Four protons and four neutrons in the 0f7/2 shell with a delta force: bounds on the lowest I = 11, T = 0 level

Four protons and four neutrons occupy one j = 7/2 orbit, a finite basis of 16 states, as in the simplest model of ⁴⁸Cr on a ⁴⁰Ca core. In MeV,
H = −2 n₀ − 0.52 n₁ − 0.48 n₂ − 0.25 n₃ − 0.23 n₄ − 0.23 n₅ − 0.12 n₆ − 0.41 n₇,
where n_J counts the pairs of angular momentum J = 0, …, 7 (isospin 1 for even J, 0 for odd). The pair energies are those of an attractive contact force whose spin-triplet strength is 0.5 times its singlet strength, scaled and rounded. Bound E, the lowest of the four levels with total spin I = 11 and isospin T = 0.

Bounds are rounded outwards (lower ones down, upper ones up), and the certificate's collected terms down. Gaps and percentages come from the printed numbers.

⟨H⟩ depends only on the mean n_J ≥ 0, so minimizing it under any conditions that every state obeys bounds E from below. There are 8·7/2 = 28 pairs, so E ≥ 28·(−2) = −56. Written as a sum over pairs, T² fixes Y = n₀ + n₂ + n₄ + n₆ at T(T + 1)/2 + 3·8·6/8 = 18. Likewise I² fixes X = 2 n₁ + 6 n₂ + 12 n₃ + 20 n₄ + 30 n₅ + 42 n₆ + 56 n₇ at I(I + 1) + 8·6·j(j + 1) = 132 + 756 = 888. These sum rules give −25.42, at n₀ = 214/21, n₆ = 164/21 and n₇ = 10.

The square of the rank-k multipole operator (k = 2, …, 7) can't be negative. Recoupled into pairs, it is G_k = 8 + 2 Σ R_k(J) n_J ≥ 0, with R_k(J) = −8(−1)^J{7/2 7/2 J; 7/2 7/2 k} (a 6j symbol). The isovector one (k ≥ 1) is G′_k = 24 + 2 (Σ_(J even) − 3 Σ_(J odd)) R_k(J) n_J ≥ 0. The SO(5) quasi-spin Casimir gives n₀ = [(8 − v)(14 − v)/4 + t(t + 1)]/8 at seniority v and reduced isospin t. State counting allows (v, t) = (6, 1) and (8, 0), with n₀ = 3/4 and 0, so n₀ ≤ 3/4.

Of these 14 inequalities the minimum violates six. Each step imposes the violated one that raises the bound most. Only the closest runners-up are named, and bounds come from the unrounded minima.
1. Imposing n₀ ≤ 3/4 gives E ≥ −11.64, at n₀ = 3/4, n₂ = 793/72, n₆ = 449/72 and n₇ = 10. In its place, G₇ (which was −12) would give −18.47, G′₁ (which was −38) would give −19.06 and G₅ (which was −14) would give −19.17.
2. G′₁ = 24 − (126 n₀ − 354 n₁ + 102 n₂ − 234 n₃ + 46 n₄ − 18 n₅ − 42 n₆ + 294 n₇)/63 is −37.8 there. Imposing G′₁ ≥ 0 gives E ≥ −10.45, at n₀ = 3/4, n₁ = 149/54, n₂ = 55/8, n₆ = 83/8 and n₇ = 391/54. In its place, G₇ (which was −3.8) would give −11.08 and G₄ (which was −0.59) would give −11.57.
3. G₃ = 8 − (462 n₀ + 286 n₁ + 22 n₂ − 186 n₃ − 202 n₄ + 6 n₅ + 238 n₆ − 98 n₇)/231 is −5.19 there. Imposing G₃ ≥ 0 gives E ≥ −10.03, at n₀ = 3/4, n₁ = 149/54, n₂ ≈ 4.50, n₄ ≈ 3.89, n₆ ≈ 8.86 and n₇ = 391/54. In its place, G′₂ (which was −8.7) would give −10.16.
4. G′₂ = 24 + (210 n₀ − 510 n₁ + 98 n₂ − 30 n₃ − 70 n₄ + 330 n₅ − 70 n₆ − 294 n₇)/105 is −12.5 there. Imposing G′₂ ≥ 0 gives E ≥ −9.78, at n₀ = 3/4, n₁ = 79/88, n₂ ≈ 6.31, n₃ ≈ 2.28, n₄ ≈ 0.918, n₆ ≈ 10.02 and n₇ ≈ 6.82.
5. G₄ = 8 + (1386 n₀ + 506 n₁ − 462 n₂ − 606 n₃ + 154 n₄ + 618 n₅ − 462 n₆ + 98 n₇)/693 is −1.56 there. Imposing G₄ ≥ 0 gives E ≥ −9.76, at n₀ = 3/4, n₁ ≈ 1.15, n₂ = 309/52, n₃ ≈ 1.73, n₄ ≈ 1.53, n₅ ≈ 0.419, n₆ ≈ 9.78 and n₇ ≈ 6.70.
Now all 14 hold. For a certificate, subtract the conditions with rounded multipliers, collect terms, and give all 28 pairs the lowest coefficient:
H ≥ H − 1.34 (3/4 − n₀) − 0.0601 G′₁ − 0.09146 G₃ − 0.02782 G′₂ − 0.01717 G₄ − 0.1942 (Y − 18) − 0.009796 (X − 888)
≥ 8.2103 − 0.6411 n₀ − 0.6415 n₁ − 0.6415 n₂ − 0.6415 n₃ − 0.6415 n₄ − 0.6415 n₅ − 0.6415 n₆ − 0.6415 n₇
≥ 8.2103 − 28·0.6415 ≥ −9.76.
Leaving out one group at a time, the linear program falls to −12.19 without seniority, to −11.07 without the G′_k, to −10.16 without the odd-rank G_k and to −9.78 without the even-rank G_k.

Trial states in this sector bound E from above. One of greatest G₂, with n_J ≈ 0.75, 0.61, 2.78, 1.55, 6.03, 2.43, 8.45, 5.42, gives E ≤ −8.71. The best I = 11, T = 0 vector in 32 determinants (40 ms), with n_J ≈ 0.75, 0.65, 2.83, 1.38, 5.97, 2.59, 8.45, 5.38, gives E ≤ −8.72. The best vector's excess of 1.04 MeV over −9.76 comes from the certificate's terms (multiplier times value in the unrounded state), led by 0.09146·5.26 for G₃ (46%), 0.02782·8.08 for G′₂ (22%), 0.0601·3.63 for G′₁ (21%) and 0.01717·5.64 for G₄ (9%). The other 2% is rounding.

For O of the form a†a†a† (T1) or a†a†a (T2), the three-body terms of O†O + OO† ≥ 0 cancel, which leaves 37 matrix conditions on the n_J, of size ≤ 8. Step 5 violates 21, above all T2 at rank 3/2 and isospin 1/2. That one implies 80 n₀ − 15 n₁ + 9 n₂ − 30 n₃ + 45 n₄ + 164 n₅ − 40 n₆ − 26 n₇ ≥ 0, where step 5 has −384, and this cut alone gives −9.66. With all 37, a minimum (uncertified) has n_J ≈ 0.75, 0.94, 4.06, 1.30, 3.99, 2.10, 9.20, 5.66.
conditions | E ≥ | gap | time
sum rules | −25.42 | 888% | <1 ms
linear program | −9.76 | 55% | 3 ms
+ T1 | −9.36 | 34% | 20 ms
+ T2 | −9.09 | 20% | 40 ms
Gaps to the upper bound are shares of the 1.88 MeV spread of the pair energies. So −9.09 ≤ E ≤ −8.72 MeV, with the lower bound from the T2 row, whose own certificate isn't printed.

Nearby spins have these numbers of levels, two lower bounds and upper bound.
I | levels | linear program | + T1, T2 | E ≤
7 | 11 | −11.15 | −10.48 | −9.78
8 | 14 | −11.95 | −11.37 | −10.60
9 | 8 | −10.82 | −10.17 | −9.52
10 | 9 | −10.63 | −9.99 | −9.48
11 | 4 | −9.76 | −9.09 | −8.72
12 | 5 | −10.18 | −9.56 | −9.36
13 | 2 | −9.27 | −8.64 | −8.03
14 | 2 | −8.99 | −8.36 | −8.33
A further trial vector, of unrestricted spin, puts the lowest T = 0 level at or below −13.67. Run on all 16 possible spins, listed or not, the linear program proves that it has I = 0, the least bound among the rest being −13.23 at I = 2.